Raising a lower bound for paired electrons, a few operators at a time: 6 electrons in 5 orbitals of formaldehyde oxide with its C–O2 bond stretched to 3.00 Å

Formaldehyde oxide (CH₂O₂, SMILES C=[O+][O-], with its heavy atoms numbered from the left), with its C–O2 bond stretched from 1.25 to 3.00 Å. Bond lengths in Å: C–H4 1.08. We keep 6 electrons in 5 localized RHF/cc-pVDZ orbitals, and freeze the other 18. Filled in the mean field: 1 = σ(C–H4), 2 = p(O2), 3 = sp(C). Empty: 4 = p(C), 5 = σ*(C–H4).

We keep only the states in which every orbital is empty or holds a pair (seniority zero), so that each orbital is a pseudospin. Let b_p remove the pair from orbital p, and n_p = b_p†b_p. Operators on different orbitals commute, b_p b_p = 0 and b_p b_p† = 1 − n_p. Then H = Σ ε_p n_p + Σ_(p<q) [V_pq n_p n_q + K_pq (b_p†b_q + b_q†b_p)], where ε is the energy of a pair, V the repulsion of two pairs and K the exchange integral. It is defined by these rounded values, in millihartree, and any others are zero.
ε1 = −4454, ε2 = −3439, ε3 = −3962, ε4 = −3752, ε5 = −2745
V12 = 604, V13 = 1691, V14 = 1906, V15 = 2254, V23 = 822, V24 = 686, V25 = 612, V34 = 1998, V35 = 1714, V45 = 1892
K13 = 24, K14 = 42, K15 = 151, K34 = 62, K35 = 31, K45 = 29

E₀ is the lowest energy of this H for 3 pairs. Leaving out states can only raise the energy, so a lower bound for this H is not one for the whole active space. ⟨H⟩ is linear in the moments, the expectation values of normal-ordered products. As H is real, we can take the state to be real, so that a product and its adjoint have the same moment. Minimizing ⟨H⟩ over all values of the moments that meet a chosen set of necessary conditions is a semidefinite program, and gives a lower bound (the moment or sum-of-squares hierarchy, or bootstrap).

The conditions that we impose are:
- Products of occupations have the moments of some probability distribution over determinants with 3 pairs. Any other moment has the box bounds ±0.5.
- The square O†O has ⟨O†O⟩ ≥ 0 for every real combination O of the operators in a chosen basis, so that their moment matrix ⟨A†B⟩ is positive semidefinite. The basis can hold products of b, b† and n on up to two orbitals. The matrix has a block for each change in the number of pairs: b (with nb), b† (with nb†), b†b (with 1, n and nn), bb and b†b†. A moment enters the program when it first appears in H or in a condition, so a larger basis can bring new unknowns. So we test a candidate on the known part of its matrix, leaving out the operators whose products with it are new moments.

This H is small enough to diagonalize, so we do that first. To make a trial state, we take the main kets of the exact lowest state, and optimize and round their amplitudes. This trial state, which we don't normalize, gives an upper bound. Its kets list the orbitals that hold a pair.
ψ = 200|1 2 3⟩ − 40|1 2 4⟩ − 17|2 3 5⟩ − 6|2 3 4⟩ + 4|2 4 5⟩ − 3|1 2 5⟩
Its energy is U ≈ −8765.143, and its correlation energy, counted from its first ket, is 27. The orbitals hold 1.98, 2.00, 1.92, 0.08 and 0.01 electrons, each rounded separately. By the gap we mean U minus the lower bound, and by a gain or loss a rise or fall of the lower bound. We also use E₀ to judge our progress and decide when to stop.

We start with these operators in the basis:
Block b†: b1†, b2†, b3†, b4†, b5†
The bound is then −8792.77.

At each step we look for single operators or small groups that would rule out the current minimizer, and shortlist them, mainly by cheap estimates that use ψ. We try each candidate by solving again, and keep the one that raises the bound most per operator. Those that we show or work through are picked afterwards: the winner, and a sample that favours large gains and violations. Choices are made before rounding, and ties or very near ties are broken arbitrarily. Gains, losses and computed bounds follow from the rounded gaps, so a very small gain or loss shows as zero. Moments, matrix entries, weights and other diagnostics are each rounded from unrounded values, so they can disagree in the last digits, or show as zero when small. Numbers are computed in floating point unless they are called proved. Proved bounds are rounded outwards, and the windows between them come from the printed numbers, as do percentages. By the minimizer we mean the optimal moments, taken near their analytic centre if they aren't unique.

The dual solution is a certificate: it writes ⟨H⟩ as the bound plus nonnegative terms, such as weighted squares. A term's slack is its value in ψ, so the slacks add up to the gap and show where the bound, or ψ, falls short. In a tight certificate, an operator's square can therefore have a large weight only if the operator nearly annihilates ψ. A certificate's split into squares isn't unique, so squares that we quote in different places can come from different splits.

Step 1. The gap is 27.63. We try 21 candidates, and show 10.
Terms with most slack, taking at most one from each block: 35(0.5 + ⟨b4†b5⟩) has 18; the square of b1† + 0.43 b3† + 0.17 b5† + 0.12 b4† with weight 680 has 5.
(a) The minimizer has ⟨b4†b5⟩ = −0.5 (0.01 in ψ; coefficient 58 in ⟨H⟩, counting every term with this moment), ⟨n5⟩ = 0 and ⟨n4n5⟩ = 0. For O = n5b4† + 0.4 b5†,
⟨O†O⟩ = [⟨n5⟩ − ⟨n4n5⟩] + 0.16[1 − ⟨n5⟩] + 0.8⟨b4†b5⟩ = 0.00 + 0.16 − 0.40 = −0.24, against 0.17 in ψ.
Adding n5b4† would bring in the new moments ⟨n5b1†b4⟩, ⟨n5b2†b4⟩ and ⟨n5b3†b4⟩, and constrain ⟨b4†b5⟩, whose box-bound term has slack 17.8. It gains 17.19.
(b) The minimizer has ⟨n5⟩ = 0 (0.007 in ψ), ⟨b1†b5⟩ = −0.118 (−0.085 in ψ; coefficient 302 in ⟨H⟩) and ⟨n1n5⟩ = 0. For O = b1†b5 + 0.1,
⟨O†O⟩ = [⟨n5⟩ − ⟨n1n5⟩] + 0.01 + 0.2⟨b1†b5⟩ = 0.0000 + 0.0100 − 0.0236 = −0.0136, against 0.0003 in ψ.
Adding the constant and b1†b5 gains 5.46.
Gains from other candidates: the constant, n4 and b4†b5 → 17.63; the constant and b5†b4 → 8.73; n1 and b1†b5 → 5.48; n4 and b4†b5 → 17.63; b1 and b5 → 5.48; b4 and b5 → 17.63; n4b5† → 9.06; n4b5† and n5b4† → 17.63.
We keep n5b4†.

In tables, O combines the new operators, and perhaps some already in the basis, so that its square has a negative average at the minimizer.

Step 2. The gap is 10.44. We try 22 candidates, and show 7.
The minimizer has ⟨b3†b5⟩ = −0.09 (−0.01 in ψ; coefficient 62 in ⟨H⟩), ⟨b1†b5⟩ = −0.13 (−0.08 in ψ; coefficient 302 in ⟨H⟩), ⟨n5⟩ = 0.001 (0.007 in ψ), ⟨n1⟩ = 0.98, ⟨n3⟩ = 0.95 and ⟨b1†b3⟩ = 0.02. For O = b5 + 0.1 b1 + 0.1 b3,
⟨O†O⟩ = ⟨n5⟩ + 0.01⟨n1⟩ + 0.01⟨n3⟩ + 0.2⟨b1†b5⟩ + 0.2⟨b3†b5⟩ + 0.02⟨b1†b3⟩ = 0.001 + 0.010 + 0.010 − 0.026 − 0.018 + 0.000 = −0.023, against 0.0072 in ψ.
Adding b1, b3 and b5 gains 5.48.
Other candidates:
add | O | ⟨O†O⟩ | in ψ | gain
1, b3†b5 | b3†b5 + 0.1 | −0.0072 | 0.0076 | 1.49
b3†b5, b4†b5 | b3†b5 − 0.9 b4†b5 | −0.0036 | 0.0093 | 0.47
b5†b3, b5†b4, n5 | n5 + 0.7 b5†b4 + 0.2 b5†b3 | −0.055 | 0.013 | 2.42
b1, b5 | b5 + 0.1 b1 | −0.016 | 0.0004 | 4.49
n5b1† | n5b1† + 0.1 b5† | −0.016 | 0.0002 | 4.48
n4b5† | n5b4† + 0.4 n4b5† | −0.011 | 0.018 | 0.44
We keep n5b1†. To see why n5b1† and b5† go together, note that n5b1†|2 3 5⟩ = b5†|1 2 3⟩. These kets have amplitudes −17 and 200 in ψ, so they cancel in n5b1† + 0.085 b5†. Its square averages to 0.000015 in ψ, against 0.0073 for n5b1† alone. The new certificate has n5b1† in the square of n5b1† − 0.42 b1† + 0.06 b5† + 0.03 n5b4† + …, with weight 2656, and its cross terms with n5b1† supply all of the coefficient 302 of ⟨b1†b5⟩ in ⟨H⟩.

Step 3. The gap is 5.96. We try 22 candidates.
The off-diagonal moments that lower the minimizer's energy most, relative to ψ, are ⟨b4†b5⟩ = −0.09 (0.01 in ψ; coefficient 58 in ⟨H⟩), ⟨b3†b5⟩ = −0.08 (−0.01 in ψ; coefficient 62 in ⟨H⟩) and ⟨b1†b5⟩ = −0.093 (−0.085 in ψ; coefficient 302 in ⟨H⟩).
As a check, we then solve for each operator not yet in block b†, with these gains: n1b2† → 0.00; n2b1† → 0.00; n1b3† → 0.00; n3b1† → 0.00; n1b4† → 2.85; n4b1† → 1.52; n1b5† → 0.02; n2b3† → 0.00; n3b2† → 0.00; n2b4† → 0.00; n4b2† → 0.00; n2b5† → 0.00; n5b2† → 0.00; n3b4† → 0.00; n4b3† → 0.00; n3b5† → 0.07; n5b3† → 0.68; n4b5† → 2.68.
The best of these is also the best of our candidates. We keep n1b4†. Note that n1b4†|1 2 3⟩ = b4†|1 2 3⟩. So this ket of ψ is annihilated by n1b4† − b4†. Its square averages to 0.007 in ψ, against 1.0 for n1b4† alone. The new certificate has n1b4† in the square of b4† − n1b4† − n5b4† + 0.18 n5b1†, with weight 1246.

Step 4. The gap is 3.11. We try 22 candidates, and show 12.
Terms with most slack: the square of n5b4† + 0.96 n1b4† + 0.92 b3† − 0.77 b4† + … with weight 278 has 2.5.
(a) The minimizer has ⟨b4†b5⟩ = −0.027 (0.005 in ψ; coefficient 58 in ⟨H⟩), ⟨b3†b5⟩ = −0.09 (−0.01 in ψ; coefficient 62 in ⟨H⟩), ⟨n3⟩ = 0.95, ⟨n4⟩ = 0.048, ⟨n5⟩ = 0.007, ⟨n3n5⟩ = 0.01, ⟨n4n5⟩ = 0, ⟨b3†b4⟩ = −0.19 and ⟨n5b3†b4⟩ = 0.00. For O = n5 + 0.9 b5†b4 + 0.3 b5†b3,
⟨O†O⟩ = ⟨n5⟩ + 0.81[⟨n4⟩ − ⟨n4n5⟩] + 0.09[⟨n3⟩ − ⟨n3n5⟩] + 1.8⟨b4†b5⟩ + 0.6⟨b3†b5⟩ + 0.54[⟨b3†b4⟩ − ⟨n5b3†b4⟩] = 0.007 + 0.039 + 0.085 − 0.049 − 0.054 − 0.103 = −0.075, against 0.023 in ψ.
Adding b5†b3, b5†b4 and n5 gains 1.24.
(b) The minimizer has ⟨n5b1†b3⟩ = 0.0077 (0.001 in ψ; coefficient 0 in ⟨H⟩), ⟨n3⟩ = 0.953 (0.961 in ψ), ⟨n1n3⟩ = 0.945 and ⟨n1n5⟩ = 0.0002. For O = n1n5 − 0.6 b1†b3,
⟨O†O⟩ = ⟨n1n5⟩ + 0.36[⟨n3⟩ − ⟨n1n3⟩] − 1.2⟨n5b1†b3⟩ = 0.0002 + 0.0029 − 0.0092 = −0.0061, against 0.0015 in ψ.
Adding b1†b3 and n1n5 gains 1.22.
(c) The minimizer has ⟨n3n5⟩ = 0.007. For O = n5b1 − 0.6 n5b3,
⟨O†O⟩ = ⟨n1n5⟩ + 0.36⟨n3n5⟩ − 1.2⟨n5b1†b3⟩ = 0.0002 + 0.0025 − 0.0092 = −0.0065, against 0.0012 in ψ.
Adding n5b1 and n5b3 gains 1.30.
Gains from other candidates: n1, b1†b4 and b1†b5 → 0.19; b1†b3, n5 and n3n5 → 0.46; b5†b1, b5†b4 and n5 → 0.40; b1, b3 and b5 → 1.11; b3, b4 and b5 → 1.03; b3, b5 and n1b4 → 0.99; n5b3† → 0.01; n4b5† → 0.27; b1b5 and b3b5 → 1.30.
We keep n5b1 and n5b3.

Step 5. The gap is 1.810. We try 22 candidates, and show 10.
Slack in each block or other part of the certificate, leaving out any that rounds to zero: determinants 0.03, b 0.13, b† 1.65.
Terms with most slack: the square of n5b4† + 0.91 n1b4† − 0.85 b4† + 0.37 n5b1† + … with weight 611 has 1.23.
(a) The minimizer has ⟨b4†b5⟩ = −0.044 (0.01 in ψ; coefficient 58 in ⟨H⟩), ⟨n4⟩ = 0.040, ⟨n5⟩ = 0.008 and ⟨n4n5⟩ = 0. For O = n5b4† + 0.7 n4b5†,
⟨O†O⟩ = [⟨n5⟩ − ⟨n4n5⟩] + 0.49[⟨n4⟩ − ⟨n4n5⟩] + 1.4⟨b4†b5⟩ = 0.008 + 0.020 − 0.062 = −0.034, against 0.034 in ψ.
Adding n4b5† would bring in the new moments ⟨n4b1†b5⟩, ⟨n4b2†b5⟩ and ⟨n4b3†b5⟩. It gains 1.023.
(b) The minimizer has ⟨n5b1†b4⟩ = 0.0026 (−0.0003 in ψ; coefficient 0 in ⟨H⟩), ⟨n1n5⟩ = 0.0010 and ⟨n4n5⟩ = 0. For O = n5b4 − 0.8 n5b1,
⟨O†O⟩ = ⟨n4n5⟩ + 0.64⟨n1n5⟩ − 1.6⟨n5b1†b4⟩ = 0.0000 + 0.0006 − 0.0042 = −0.0036, against 0.0010 in ψ.
Adding n5b4 gains 0.998.
Gains from other candidates: the constant, b1†b4 and n1n5 → 0.711; b1†b4 and n1n5 → 0.583; b5†b3, b5†b4 and n5 → 1.490; b1, b4 and b5 → 1.471; b1, b4 and n1b4 → 0.742; b3, b5 and n1b4 → 1.258; b4 and n1b3 → 0.859; b1b5 and b4b5 → 0.716.
We keep n4b5†.

Step 6. The gap is 0.787. We try 22 candidates, and show 10.
Slack by part: determinants 0.02, b 0.03, b† 0.74.
Terms with most slack: the square of n5b1† + 0.49 n5b4† + 0.25 n1b4† − 0.23 b4† + … with weight 480 has 0.47.
(a) The minimizer has ⟨b4†b5⟩ = −0.0150 (0.005 in ψ; coefficient 58 in ⟨H⟩), ⟨n1⟩ = 0.9915, ⟨n5⟩ = 0.0079, ⟨n1n5⟩ = 0.0004, ⟨n4n5⟩ = 0 and ⟨n1b4†b5⟩ = −0.0029. For O = b5† − n1b5† + 0.9 n5b4†,
⟨O†O⟩ = [1 − ⟨n5⟩] + [⟨n1⟩ − ⟨n1n5⟩] + 0.81[⟨n5⟩ − ⟨n4n5⟩] − 2[⟨n1⟩ − ⟨n1n5⟩] + 1.8⟨b4†b5⟩ − 1.8⟨n1b4†b5⟩ = 0.9921 + 0.9911 + 0.0064 − 1.9822 − 0.0270 + 0.0052 = −0.0144, against 0.011 in ψ.
Adding n1b5† would bring in the new moments ⟨n1b2†b5⟩ and ⟨n1b3†b5⟩. It gains 0.166.
(b) The minimizer has ⟨n3⟩ = 0.96, ⟨n4⟩ = 0.041, ⟨b3†b4⟩ = −0.195 and ⟨b3†b5⟩ = −0.019. For O = b4 + 0.9 b5 + 0.2 b3,
⟨O†O⟩ = ⟨n4⟩ + 0.81⟨n5⟩ + 0.04⟨n3⟩ + 1.8⟨b4†b5⟩ + 0.4⟨b3†b4⟩ + 0.36⟨b3†b5⟩ = 0.041 + 0.006 + 0.038 − 0.027 − 0.078 − 0.007 = −0.027, against 0.011 in ψ.
Adding b3, b4 and b5 gains 0.506, and separately they gain 0.000, 0.003 and 0.000.
Gains from other candidates: b1†b4 and b1†b5 → 0.162; b4†b3, n4 and b4†b5 → 0.483; b5†b1, b5†b4 and n5 → 0.411; b5†b3, b5†b4 and n5 → 0.467; b1, b4 and b5 → 0.448; n4b1† → 0.010; b1b5, b3b5 and b4b5 → 0.045; b1†b4†, b1†b5† and b4†b5† → 0.413.
We keep b3, b4 and b5. Note that b4|1 2 4⟩ = b3|1 2 3⟩. These kets have amplitudes −40 and 200 in ψ, so they cancel in b4 + 0.2 b3. Its square averages to 0.00090 in ψ, against 0.039 for b4 alone. The new certificate has b3 in the square of b4 − 0.89 n5b1 + 0.41 b5 + 0.21 b3 + …, with weight 51, and its cross terms with b3 supply 21 of the coefficient 124 of ⟨b3†b4⟩ in ⟨H⟩.

Step 7. The gap is 0.281. We try 22 candidates, and show 9.
Terms with most slack: the square of b4 − 0.89 n5b1 + 0.41 b5 + 0.21 b3 + … with weight 51 has 0.21; the square of n5b1† + 0.08 b5† − 0.07 b3† − 0.04 b1† + … with weight 1289 has 0.044.
(a) The minimizer has ⟨b4†b5⟩ = 0.0000 (0.005 in ψ; coefficient 58 in ⟨H⟩), ⟨n1⟩ = 0.99, ⟨n3⟩ = 0.96, ⟨n4⟩ = 0.0398, ⟨n5⟩ = 0.0076, ⟨b1†b3⟩ = 0.01, ⟨b1†b4⟩ = −0.034, ⟨b1†b5⟩ = −0.086, ⟨b3†b4⟩ = −0.192 and ⟨b3†b5⟩ = −0.015. For O = b4 + b5 + 0.2 b3 + 0.1 b1,
⟨O†O⟩ = ⟨n4⟩ + ⟨n5⟩ + 0.04⟨n3⟩ + 0.01⟨n1⟩ + 2⟨b4†b5⟩ + 0.4⟨b3†b4⟩ + 0.2⟨b1†b4⟩ + 0.4⟨b3†b5⟩ + 0.2⟨b1†b5⟩ + 0.04⟨b1†b3⟩ = 0.0957 (diagonal) − 0.1064 (cross terms) = −0.0107, against 0.0005 in ψ.
Adding b1 gains 0.265.
(b) The minimizer has ⟨b4†b5⟩ = 0.000 (0.005 in ψ; coefficient 58 in ⟨H⟩). For A = b1†b4†, B = b1†b5† and C = b4†b5†,
⟨A†A⟩ = 1 − ⟨n1⟩ − ⟨n4⟩ + ⟨n1n4⟩ = 0.007
⟨A†B⟩ = ⟨b4†b5⟩ − ⟨n1b4†b5⟩ = −0.0024, ⟨B†B⟩ = 1 − ⟨n1⟩ − ⟨n5⟩ + ⟨n1n5⟩ = 0.001
⟨A†C⟩ = ⟨b1†b5⟩ − ⟨n4b1†b5⟩ = −0.082, ⟨B†C⟩ = ⟨b1†b4⟩ − ⟨n5b1†b4⟩ = −0.034, ⟨C†C⟩ = 1 − ⟨n4⟩ − ⟨n5⟩ + ⟨n4n5⟩ = 0.95
So O = A + B + 0.1C has ⟨O†O⟩ = −0.011, against 0.0002 in ψ.
Adding b1†b4†, b1†b5† and b4†b5† gains 0.161.
Gains from other candidates: the constant, b1†b4 and b1†b5 → 0.155; n1, b1†b4 and b1†b5 → 0.160; n1, b1†b4 and b5†b4 → 0.001; n4b1 and n4b5 → 0.001; n4b1† → 0.001; b1b4 and b4b5 → 0.001; b3b5 and b4b5 → 0.001.
We keep b1. Note that b5|2 3 5⟩ = b1|1 2 3⟩. These kets have amplitudes −17 and 200 in ψ, so they cancel in b5 + 0.085 b1. Its square averages to 0.00022 in ψ, against 0.0075 for b5 alone. The new certificate has b1 in the square of n5b1 − 0.51 b5 − 0.17 b4 − 0.05 b1 + …, with weight 342.

With 10 operators added, the bound is −8765.159 and the gap is 0.016. We stop here, because little is left to gain in this way.

Gains from completing one block: b†b → 0.007; b → 0.007; b† → 0.007; bb → 0.007; b†b† → 0.001.
Putting every allowed operator into the basis would leave a gap of 0.009.

To see which of the first 6 choices still matter, we take each out of the final basis in turn:
operators | gain when added | loss if removed now
n5b4† | 17.19 | 0.010
n5b1† | 4.48 | 0.280
n1b4† | 2.85 | 0.007
n5b1, n5b3 | 1.30 | 0.195
n4b5† | 1.023 | 0.007
b3, b4, b5 | 0.506 | 0.771

For a proof in whole numbers, we take the conditions that we chose, and leave out operators or split blocks wherever that loses little. We then search for whole numbers near their sum-of-squares certificate for 20⟨H⟩, by lattice reduction and simulated annealing. Each Gram matrix Z below is given by its lower triangle. It is positive semidefinite, since in Gaussian elimination every pivot is positive, and so Σ Z_AB ⟨A†B⟩ ≥ 0.

n5b1: 21922
b5: −1793 1850
n5b3: −3966 271 729
b4: −1139 589 190 401
b3: −261 150 43 91 21
b1: −182 171 28 60 15 16
Pivots: 21922, 1703, 10, 197, 0.08, 0.05

n5b1†: 53322
b1†: −21245 21608
b3†: 4199 465 5638
b4†: −1892 756 1149 2707
n5b4†: 1654 −688 −190 −2498 2497
n1b4†: 2065 24 0 −2452 2438 2453
b5†: 2812 37 470 −83 80 179 251
n4b5†: 0 0 0 179 −185 −179 0 16
Pivots: 53322, 13143, 4960, 2300, 11, 0.07, 0.06, 1.8

Subtract the averages of all these from 20⟨H⟩. For example, these coefficients of 20⟨H⟩ split as follows:
⟨b1†b3⟩: 960 = 30 (b) + 930 (b†)
⟨b1†b4⟩: 1680 = 120 (b) + 1560 (b†)
⟨b1†b5⟩: 6040 = 342 (b) + 5698 (b†)
⟨b3†b4⟩: 2480 = 182 (b) + 2298 (b†)
⟨b3†b5⟩: 1240 = 300 (b) + 940 (b†)
⟨b4†b5⟩: 1160 = 1178 (b) − 18 (b†)
The part of the remainder that has only occupations is −30204 − 65037⟨n1⟩ − 68780⟨n2⟩ − 73623⟨n3⟩ − 72750⟨n4⟩ − 64832⟨n5⟩ + 12080⟨n1n2⟩ + 33820⟨n1n3⟩ + 35669⟨n1n4⟩ + 29478⟨n1n5⟩ + 16440⟨n2n3⟩ + 13720⟨n2n4⟩ + 12240⟨n2n5⟩ + 39960⟨n3n4⟩ + 33465⟨n3n5⟩ + 35357⟨n4n5⟩ + 4876⟨n1n4n5⟩.
Its lowest values on determinants are −175304 on n1n2n3, −175302 on n1n2n4, −175294 on n2n3n5, −175249 on n2n4n5, −175237 on n2n3n4 and −175055 on n1n2n5.
Every other moment cancels.
So E₀ ≥ −175304/20. The computed bound was −8765.159, so this shorter proof gives up 0.041.

With the trial state, we have proved −8765.200 ≤ E₀ ≤ −8765.143, a window of 0.057, or 0.21% of ψ's correlation energy. Our earlier diagonalization gave E₀ ≈ −8765.152, so the lower bound is off by 0.048 and the upper by 0.009.